LiH₃⁵⁺ as a rhombus: a lower bound from the local energy of a combination of Slater functions

An electron moves around these fixed nuclei, with positions (x, y, z) in bohr:
  1: charge 3 at (0.07, 0, 0)
  2: charge 1 at (−0.974, 0, 0)
  3: charge 1 at (−0.452, 0.3, 0)
  4: charge 1 at (−0.452, −0.3, 0)
E is the ground-state energy. In atomic units, without the constant repulsion between the nuclei, H = −∇²/2 + V, where V is the sum over the nuclei of −(charge)/(distance from the nucleus). Write Δ for ∇².
A variational calculation with many Gaussians gives E ≈ −8.958 (computed). The task is to prove a lower bound without a basis set.

Terms that are alike share a coefficient, and are written as sums:
  Σ is over all the nuclei
  Σ_A is over nucleus 1
  Σ_B is over nucleus 2
  Σ_C is over nuclei 3 and 4
  Σ_K is over the pairs (1, 3) and (1, 4), 0.60 apart
  Σ_L is over the pairs (2, 3) and (2, 4), 0.60 apart
  Σ_M is over the pair (3, 4), 0.60 apart
  Σ_U is over the triple (2, 3, 4)
Inside a sum, a, b and d are the electron's distances from the first, second and third nucleus. So |∇a| = 1 and Δa = 2/a, and c = ∇a·∇b is the cosine of the angle between the directions to the two nuclei. Also r² = x² + y² + z².

For a positive function P, which may have cusps but no kink across a surface, the local energy of φ = P is
  W = Hφ/φ = V − ΔP/(2P).
For any state ψ, integration by parts gives ⟨ψ|H − W|ψ⟩ = ∫|∇ψ − ψ∇φ/φ|²/2 ≥ 0, so E ≥ inf W (Barta's inequality). If P is a linear combination of fixed functions, W ≥ a given bound is one linear constraint on the coefficients for each point, so the best bound comes from linear programs, and needs no integrals. Only a few constraints are active. Adding a multiple of f to P changes W at the rate ((V − W)f − Δf/2)/P. The sum of these rates, weighted by the active constraints' Lagrange multipliers, is the rate at which the best bound starts to change, so it gives the coefficient's sign. The exception is an f that outgrows P far away, as a negative coefficient would then make P negative. Limits are for ε → 0⁺. Where W diverges, the constraint is that its leading coefficient is not negative, and the rates are those of that coefficient. The rates use the printed coefficients. Multipliers and optimized values are only computed. The multipliers add up to 1, apart from those where W diverges, and negligible ones are left out. “Proved” means that P > 0 and W ≥ the bound were verified for all configurations by interval arithmetic on boxes, with 1/r as a coordinate far away, and with each pole bounded through its coefficient. Proved bounds are rounded down, and the gaps and their percentages come from the bounds and E as printed.

Far away, W tends to −k²/2 if P falls off as exp(−kr), so the bound can only approach E if k ≤ √(−2E) ≈ 4.23. Start with equal orbitals on all the nuclei, P = Σ(exp(−3.9a)). At a nucleus, W has a pole with coefficient 3.9/P minus the charge. For one nucleus of each kind:
  nucleus 1: P ≈ 1.208, coefficient 0.228
  nucleus 2: P ≈ 1.208, coefficient 2.228
  nucleus 3: P ≈ 1.287, coefficient 2.030
No pole is negative, and E ≥ −14 is proved, which leaves a gap of 5.0 to the computed E. W is lowest at (−0.12, 0, 0), 0.19 from nucleus 1, which is constraint (1).

Each new term comes from a scan of simple ones, with exponents and constants sized from the variational calculation. Every candidate in turn is added, with all the coefficients roughly optimized, and is set aside if that fails or makes them very large. One of the rest is picked by how close its bound comes to the computed E, with a penalty for a long formula. The other candidates shown are sampled afterwards, favouring those that gain, but leaving out any that beat it or nearly tie. Pairs of the candidates shown are tried too, though some may be skipped. A pair is kept only if it looks clearly better than those tried that include the term picked and have no tiny coefficient. The search also tries dropping a term that it added earlier. These tries are reported only when they are adopted.

Round 1. About 120 candidates are tried for a term βf, including these:
  f = Σ_K(b exp(−3.9a)), Δf = Σ_K((2/b − 7.8b/a + 15.21b − 7.8c) exp(−3.9a)). It outgrows P far away, so β ≥ 0.
  f = Σ_C(a exp(−10a)), Δf = Σ_C((2/a − 40 + 100a) exp(−10a)).
  f = Σ_M(b² exp(−3.9a) + a² exp(−3.9b)), Δf = Σ_M((6 − 7.8b²/a + 15.21b² − 15.6bc) exp(−3.9a) + (6 − 7.8a²/b + 15.21a² − 15.6ac) exp(−3.9b)). It outgrows P far away, so β ≥ 0.
  f = y² exp(−3.9√(0.2 + r²))/(0.2 + r²), Δf = (2/(0.2 + r²) − 27.3y²/((0.2 + r²)√(0.2 + r²)) − 14y²/(0.2 + r²)² + 15.21r²y²/(0.2 + r²)² + 19.5r²y²/((0.2 + r²)²√(0.2 + r²)) + 8r²y²/(0.2 + r²)³) exp(−3.9√(0.2 + r²)).
  f = Σ_B(exp(−3.9a)/(1 + a)), Δf = Σ_B((−7.8/(a(1 + a)) + 15.21/(1 + a) − 2/(a(1 + a)²) + 7.8/(1 + a)² + 2/(1 + a)³) exp(−3.9a)).
  f = Σ_K(b² exp(−3.9a)), Δf = Σ_K((6 − 7.8b²/a + 15.21b² − 15.6bc) exp(−3.9a)). It outgrows P far away, so β ≥ 0.
  f = Σ_K(exp(−3.12a − 0.78b)), Δf = Σ_K((−6.24/a − 1.56/b + 0.6084(17 + 8c)) exp(−3.12a − 0.78b)).
With all the coefficients optimized again:
  f | rate at (1) | best β | bound
  Σ_K(b exp(−3.9a)) | −3.0 | no gain (meaning under about 1% of what is left to gain)
  Σ_C(a exp(−10a)) | −0.21 | −5.6 | −12.7
  Σ_M(b² exp(−3.9a) + a² exp(−3.9b)) | −1.6 | no gain
  y² exp(−3.9√(0.2 + r²))/(0.2 + r²) | −0.89 | −0.91 | −13.2
  Σ_B(exp(−3.9a)/(1 + a)) | −0.27 | −0.69 | −13.8
  Σ_K(b² exp(−3.9a)) | −5.0 | no gain
  Σ_K(exp(−3.12a − 0.78b)) | 6.6 | 1.8 | −10.7
Keep Σ_K(exp(−3.12a − 0.78b)), so that P = Σ(exp(−3.9a)) + β Σ_K(exp(−3.12a − 0.78b)).
With β = 2, E ≥ −10.75 is proved, which leaves a gap of 1.8.
At the optimum, the active constraint is:
  (1) (−0.44, 0, 0.06), 0.31 from nuclei 3 and 4: multiplier 1

Round 2. About 120 candidates are tried for a term γf, including these:
  f = Σ_L((a − b)² exp(−1.95a − 1.95b)), Δf = Σ_L((4(a − b)/a − 3.9(a − b)²/a − 4(a − b)/b − 3.9(a − b)²/b + 4(1 − c) + 7.605(1 + c)(a − b)²) exp(−1.95a − 1.95b)).
  f = Σ_U(exp(−1.3a − 1.3b − 1.3d)).
  f = Σ_M(exp(−3.9b)/(0.5 + a) + exp(−3.9a)/(0.5 + b)), Δf = Σ_M((−7.8/(a(0.5 + b)) + 15.21/(0.5 + b) − 2/(b(0.5 + b)²) + 7.8c/(0.5 + b)² + 2/(0.5 + b)³) exp(−3.9a) + (−7.8/(b(0.5 + a)) + 15.21/(0.5 + a) − 2/(a(0.5 + a)²) + 7.8c/(0.5 + a)² + 2/(0.5 + a)³) exp(−3.9b)).
  f = Σ_M(exp(−3.9b)/(1 + a) + exp(−3.9a)/(1 + b)), Δf = Σ_M((−7.8/(a(1 + b)) + 15.21/(1 + b) − 2/(b(1 + b)²) + 7.8c/(1 + b)² + 2/(1 + b)³) exp(−3.9a) + (−7.8/(b(1 + a)) + 15.21/(1 + a) − 2/(a(1 + a)²) + 7.8c/(1 + a)² + 2/(1 + a)³) exp(−3.9b)).
With all the coefficients optimized again:
  f | rate at (1) | best γ | bound
  Σ_L((a − b)² exp(−1.95a − 1.95b)) | −0.28 | −2.6 | −10.24
  Σ_U(exp(−1.3a − 1.3b − 1.3d)) | 0.93 | 9.2 | −9.58
  Σ_M(exp(−3.9b)/(0.5 + a) + exp(−3.9a)/(0.5 + b)) | 4.3 | 0.76 | −10.27
  Σ_M(exp(−3.9b)/(1 + a) + exp(−3.9a)/(1 + b)) | 1.9 | 2.3 | −10.17
Keep Σ_U(exp(−1.3a − 1.3b − 1.3d)), so that P = Σ(exp(−3.9a)) + β Σ_K(exp(−3.12a − 0.78b)) + γ Σ_U(exp(−1.3a − 1.3b − 1.3d)).
With γ = 9 and β = 12, E ≥ −9.59 is proved, which leaves a gap of 0.63.
At the optimum, the active constraints are:
  (1) (−0.31, 0.29, 0.32), 0.35 from nucleus 3: multiplier 0.89
  (2) (0.2, 0, 0), 0.13 from nucleus 1: multiplier 0.11

Round 3. So far k = 3.9. Try other values in P = Σ(exp(−ka)) + β Σ_K(exp(−0.8ka − 0.2kb)) + γ Σ_U(exp(−ka/3 − kb/3 − kd/3)), with k/3 rounded up to two digits, optimizing the coefficients for each:
  k = 3: −21.06
  k = 3.3: −16.82
  k = 3.6: −12.46
  k = 3.9: −9.58
  k = 4.2: −10.11
So k stays at 3.9.

Round 4. About 120 candidates are tried for a term δf, including these:
  f = Σ_L(exp(−1.95a − 3.9b)), Δf = Σ_L((−3.9/a − 7.8/b + 3.8025(5 + 4c)) exp(−1.95a − 3.9b)).
  f = Σ_K((a + b) exp(−1.95a − 1.95b)), Δf = Σ_K((2/a − 3.9(a + b)/a + 2/b − 3.9(a + b)/b − 7.8(1 + c) + 7.605(1 + c)(a + b)) exp(−1.95a − 1.95b)). It outgrows P far away, so δ ≥ 0.
  f = Σ_K(ab exp(−1.95a − 1.95b)), Δf = Σ_K((2a/b + 2b/a − 3.9a(2 + c) − 3.9b(2 + c) + 2c + 7.605ab(1 + c)) exp(−1.95a − 1.95b)). It outgrows P far away, so δ ≥ 0.
  f = Σ_K(exp(−1.95a − 1.95b)/(a + b)), Δf = Σ_K((−3.9/(a(a + b)) − 3.9/(b(a + b)) + 7.605(1 + c)/(a + b) − 2/(a(a + b)²) − 2/(b(a + b)²) + 7.8(1 + c)/(a + b)² + 4(1 + c)/(a + b)³) exp(−1.95a − 1.95b)).
  f = Σ_L((a² − b²) exp(−6a)), Δf = Σ_L((−36a + 12b²/a + 36a² − 36b² + 24bc) exp(−6a)).
  f = Σ_A(a² exp(−3.9a)), Δf = Σ_A((6 − 23.4a + 15.21a²) exp(−3.9a)). It outgrows P far away, so δ ≥ 0.
With all the coefficients optimized again:
  f | rates at (1), (2) | weighted sum | best δ | bound
  Σ_L(exp(−1.95a − 3.9b)) | −0.062, −0.032 | −0.059 | −1.7 | −9.47
  Σ_K((a + b) exp(−1.95a − 1.95b)) | 0.16, −0.27 | 0.11 | 0.42 | −9.56
  Σ_K(ab exp(−1.95a − 1.95b)) | 0.034, −0.15 | 0.014 | no gain
  Σ_K(exp(−1.95a − 1.95b)/(a + b)) | −0.086, −0.45 | −0.13 | −0.21 | −9.56
  Σ_L((a² − b²) exp(−6a)) | 0.0061, −0.0034 | 0.0051 | no gain
  Σ_A(a² exp(−3.9a)) | 0.022, −0.11 | 0.0075 | no gain
Keep Σ_L(exp(−1.95a − 3.9b)), so that P = Σ(exp(−3.9a)) + β Σ_K(exp(−3.12a − 0.78b)) + γ Σ_U(exp(−1.3a − 1.3b − 1.3d)) + δ Σ_L(exp(−1.95a − 3.9b)).
With δ = −1.7, γ = 7 and β = 10, E ≥ −9.48 is proved, which leaves a gap of 0.52.
At the optimum, the active constraints are:
  (1) (−0.33, 0, 0.35), 0.48 from nuclei 3 and 4: multiplier 0.55
  (2) (0.23, 0, 0), 0.16 from nucleus 1: multiplier 0.41
  (3) (−0.57, 0.3, 0), 0.12 from nucleus 3: multiplier 0.04

Round 5. About 110 candidates are tried for a term ηf, including these:
  f = Σ_M(exp(−0.78a − 3.12b) + exp(−3.12a − 0.78b)), Δf = Σ_M((−1.56/a − 6.24/b + 0.6084(17 + 8c)) exp(−0.78a − 3.12b) + (−6.24/a − 1.56/b + 0.6084(17 + 8c)) exp(−3.12a − 0.78b)).
  f = Σ_K(b exp(−3.9a)). It outgrows P far away, so η ≥ 0.
  f = Σ_B(a² exp(−6a)), Δf = Σ_B((6 − 36a + 36a²) exp(−6a)).
  f = Σ_K(exp(−1.95a − 1.95b)), Δf = Σ_K((−3.9/a − 3.9/b + 7.605(1 + c)) exp(−1.95a − 1.95b)).
  f = Σ_B(a² exp(−10a)), Δf = Σ_B((6 − 60a + 100a²) exp(−10a)).
  f = Σ_L(exp(−3.12a − 0.78b)), Δf = Σ_L((−6.24/a − 1.56/b + 0.6084(17 + 8c)) exp(−3.12a − 0.78b)).
  f = Σ_K(exp(−5a − 5b)), Δf = Σ_K((−10/a − 10/b + 50 + 50c) exp(−5a − 5b)).
With all the coefficients optimized again:
  f | rates at (1), (2), (3) | weighted sum | best η | bound
  Σ_M(exp(−0.78a − 3.12b) + exp(−3.12a − 0.78b)) | 0.063, −0.21, 1.8 | 0.021 | no gain
  Σ_K(b exp(−3.9a)) | −0.13, 0.73, −0.19 | 0.22 | 0.17 | −9.45
  Σ_B(a² exp(−6a)) | −0.0013, −0.0025, −0.0034 | −0.0019 | −7.0 | −9.46
  Σ_K(exp(−1.95a − 1.95b)) | 0.083, −0.24, 0.14 | −0.047 | −0.22 | −9.47
  Σ_B(a² exp(−10a)) | −0.0015, −0.000045, −0.0042 | −0.0010 | −32 | −9.44
  Σ_L(exp(−3.12a − 0.78b)) | −0.089, −0.057, −0.060 | −0.075 | −0.74 | −9.42
  Σ_K(exp(−5a − 5b)) | −0.048, −0.064, −0.035 | −0.054 | −1.1 | −9.40
Keep Σ_K(exp(−5a − 5b)), so that P = Σ(exp(−3.9a)) + β Σ_K(exp(−3.12a − 0.78b)) + γ Σ_U(exp(−1.3a − 1.3b − 1.3d)) + δ Σ_L(exp(−1.95a − 3.9b)) + η Σ_K(exp(−5a − 5b)).
With η = −1.1, δ = −1.8, γ = 6 and β = 7.6, E ≥ −9.41 is proved, which leaves a gap of 0.45.
At the optimum, the active constraints are:
  (1) (−0.29, 0, 0.34), 0.48 from nuclei 3 and 4: multiplier 0.49
  (2) (0.23, 0, 0), 0.16 from nucleus 1: multiplier 0.3
  (3) (−0.3, 0.2, 0), 0.18 from nucleus 3: multiplier 0.18
  (4) (−0.57, 0.28, 0), 0.12 from nucleus 3: multiplier 0.03

Round 6. About 110 candidates are tried for a term ζf, including these:
  f = Σ_C(exp(−3.9a)/(1 + a)), Δf = Σ_C((−7.8/(a(1 + a)) + 15.21/(1 + a) − 2/(a(1 + a)²) + 7.8/(1 + a)² + 2/(1 + a)³) exp(−3.9a)).
  f = Σ_L(exp(−3.12a − 0.78b)).
  f = Σ_B(a exp(−3.9a)), Δf = Σ_B((2/a − 15.6 + 15.21a) exp(−3.9a)). It outgrows P far away, so ζ ≥ 0.
  f = Σ_L((a − b) exp(−3.9a)), Δf = Σ_L((2/a − 7.8(a − b)/a − 2/b + 7.8(c − 1) + 15.21(a − b)) exp(−3.9a)).
With all the coefficients optimized again:
  f | rates at (1), (2), (3), (4) | weighted sum | best ζ | bound
  Σ_C(exp(−3.9a)/(1 + a)) | −0.21, −0.18, 0.55, 3.7 | 0.053 | 0.34 | −9.39
  Σ_L(exp(−3.12a − 0.78b)) | −0.12, −0.073, −0.21, −0.058 | −0.12 | −0.71 | −9.32
  Σ_B(a exp(−3.9a)) | −0.015, −0.027, −0.050, −0.069 | −0.027 | no gain
  Σ_L((a − b) exp(−3.9a)) | 0.030, −0.022, 0.023, 0.68 | 0.033 | 0.43 | −9.38
Keep Σ_L(exp(−3.12a − 0.78b)), so that P = Σ(exp(−3.9a)) + β Σ_K(exp(−3.12a − 0.78b)) + γ Σ_U(exp(−1.3a − 1.3b − 1.3d)) + δ Σ_L(exp(−1.95a − 3.9b)) + η Σ_K(exp(−5a − 5b)) + ζ Σ_L(exp(−3.12a − 0.78b)).
With ζ = −0.7, η = −1.3, δ = −1.6, γ = 5.4 and β = 7, E ≥ −9.33 is proved, which leaves a gap of 0.37.

In all, P = Σ(exp(−3.9a)) + 7 Σ_K(exp(−3.12a − 0.78b)) + 5.4 Σ_U(exp(−1.3a − 1.3b − 1.3d)) − 1.6 Σ_L(exp(−1.95a − 3.9b)) − 1.3 Σ_K(exp(−5a − 5b)) − 0.7 Σ_L(exp(−3.12a − 0.78b))
gives E ≥ −9.33. The gap is 4.2% of the binding energy, −E.